The second gap of the optical superlattice −2 cos 2x + 1.5 cos 4x − 3 cos 6x

An atom on the infinite line has H = −d²/dx² + V with V = −2 cos 2x + 1.5 cos 4x − 3 cos 6x, of period π, in recoil units. Bound the gap between bands 2 and 3.

Bounds are rounded outwards (lower ones down, upper ones up). Percentages, and bounds on the gap for this V, come from the printed numbers.

V is even, so by Floquet theory gap n lies between the levels aₙ and bₙ that grow out of cos nx and sin nx. Here they are a₂ and b₂, of period π. Subdividing the period proves V ≥ v = −3.51, against −6.5 from the amplitudes alone.

a₂ is the second level among 1, cos 2x, cos 4x, …, where
V × 1 = −2 cos 2x + 1.5 cos 4x − 3 cos 6x
V cos 2x = −1 + 0.75 cos 2x − 2.5 cos 4x + 0.75 cos 6x − 1.5 cos 8x
V cos 4x = 0.75 − 2.5 cos 2x − cos 6x + 0.75 cos 8x − 1.5 cos 10x
Twice the mean of f(H − E)g, for f and g up to cos 4x, is the matrix

  [−2E, −2, 1.5]
  [−2, 4.75 − E, −2.5]
  [1.5, −2.5, 16 − E]

At E = 4.51 its pivots in Gaussian elimination (exact in sign) are −9.02, 0.683 and −0.000235. As two are negative, min–max gives a₂ < 4.51. On the omitted waves H − E ≥ q² + v − E, where q ≥ 6 is the wave number. So the Schur complement is at least the matrix minus Σ uuᵀ/(q² + v − E), with u each wave's column of couplings. For the lower bound take E = 4.44:

omitted | u | denominator
cos 6x | (−3, 0.75, −1) | 36 − 3.51 − 4.44 = 28.05
cos 8x | (0, −1.5, 0.75) | 64 − 3.51 − 4.44 = 56.05
cos 10x | (0, 0, −1.5) | 100 − 3.51 − 4.44 = 92.05

The entries that change are
(1, 1): −8.88 − 9/28.05 ≈ −9.2009
(1, 2): −2 + 2.25/28.05 ≈ −1.9198
(1, 3): 1.5 − 3/28.05 ≈ 1.3930
(2, 2): 0.31 − 0.5625/28.05 − 2.25/56.05 ≈ 0.2498
(2, 3): −2.5 + 0.75/28.05 + 1.125/56.05 ≈ −2.4532
(3, 3): 11.56 − 1/28.05 − 0.5625/56.05 − 2.25/92.05 ≈ 11.4899

The pivots become −9.20, 0.650 and 0.125. As only one is negative, a₂ ≥ 4.44.

b₂ is the lowest level among sin 2x, sin 4x, sin 6x, …, where
V sin 2x = −0.75 sin 2x + 0.5 sin 4x + 0.75 sin 6x − 1.5 sin 8x
V sin 4x = 0.5 sin 2x − sin 6x + 0.75 sin 8x − 1.5 sin 10x
V sin 6x = 0.75 sin 2x − sin 4x − sin 8x + 0.75 sin 10x − 1.5 sin 12x
Up to sin 6x the matrix is

  [3.25 − E, 0.5, 0.75]
  [0.5, 16 − E, −1]
  [0.75, −1, 36 − E]

At E = 3.22 its pivots are 0.0300, 4.45 and −27.0. As one is negative, b₂ < 3.22. For the lower bound take E = 3.17:

omitted | u | denominator
sin 8x | (−1.5, 0.75, −1) | 64 − 3.51 − 3.17 = 57.32
sin 10x | (0, −1.5, 0.75) | 100 − 3.51 − 3.17 = 93.32
sin 12x | (0, 0, −1.5) | 144 − 3.51 − 3.17 = 137.32

The entries that change are
(1, 1): 0.08 − 2.25/57.32 ≈ 0.040747
(1, 2): 0.5 + 1.125/57.32 ≈ 0.519627
(1, 3): 0.75 − 1.5/57.32 ≈ 0.723831
(2, 2): 12.83 − 0.5625/57.32 − 2.25/93.32 ≈ 12.796076
(2, 3): −1 + 0.75/57.32 + 1.125/93.32 ≈ −0.974860
(3, 3): 32.83 − 1/57.32 − 0.5625/93.32 − 2.25/137.32 ≈ 32.790141

The pivots become 0.0407, 6.17 and 3.05. As none is negative, b₂ ≥ 3.17.

So 1.22 ≤ a₂ − b₂ ≤ 1.34. With other numbers of waves in each sector:

waves | b₂ | a₂ | uncertainty/gap | time
2 | [3.168, 3.231] | [4.17, 5.14] | 81% | 2 ms
3 | [3.171, 3.212] | [4.446, 4.510] | 8.2% | 2 ms
4 | [3.174108, 3.174142] | [4.451, 4.480] | 2.3% | 1 ms
5 | [3.174108, 3.174137] | [4.4525, 4.4542] | 0.14% | 1 ms
6 | [3.1741087, 3.1741160] | [4.452635, 4.452665] | 0.0029% | 1 ms
7 | [3.17410883, 3.17410884] | [4.4526365, 4.4526408] | 0.00034% | 1 ms

The gap therefore lies in [1.27852766, 1.27853197].

Perturbatively, a₂ − b₂ is about twice the amplitude for scattering from wave number −2 to 2. Keeping only forward steps:
−2 → 0 → 2: (−1)×(−1)/4 ≈ 0.250
−2 → 2: 0.75
Twice their sum is about 2.00, which is 1.56 times the true value.

Changing one amplitude:

amplitude of cos 6x | a₂ − b₂
3 | [2.37, 2.38]
0 | [1.82, 1.83]
−1.5 | [1.54, 1.55]
−3 | [1.27, 1.28]
−6 | [0.804, 0.805]
−9 | [0.444, 0.445]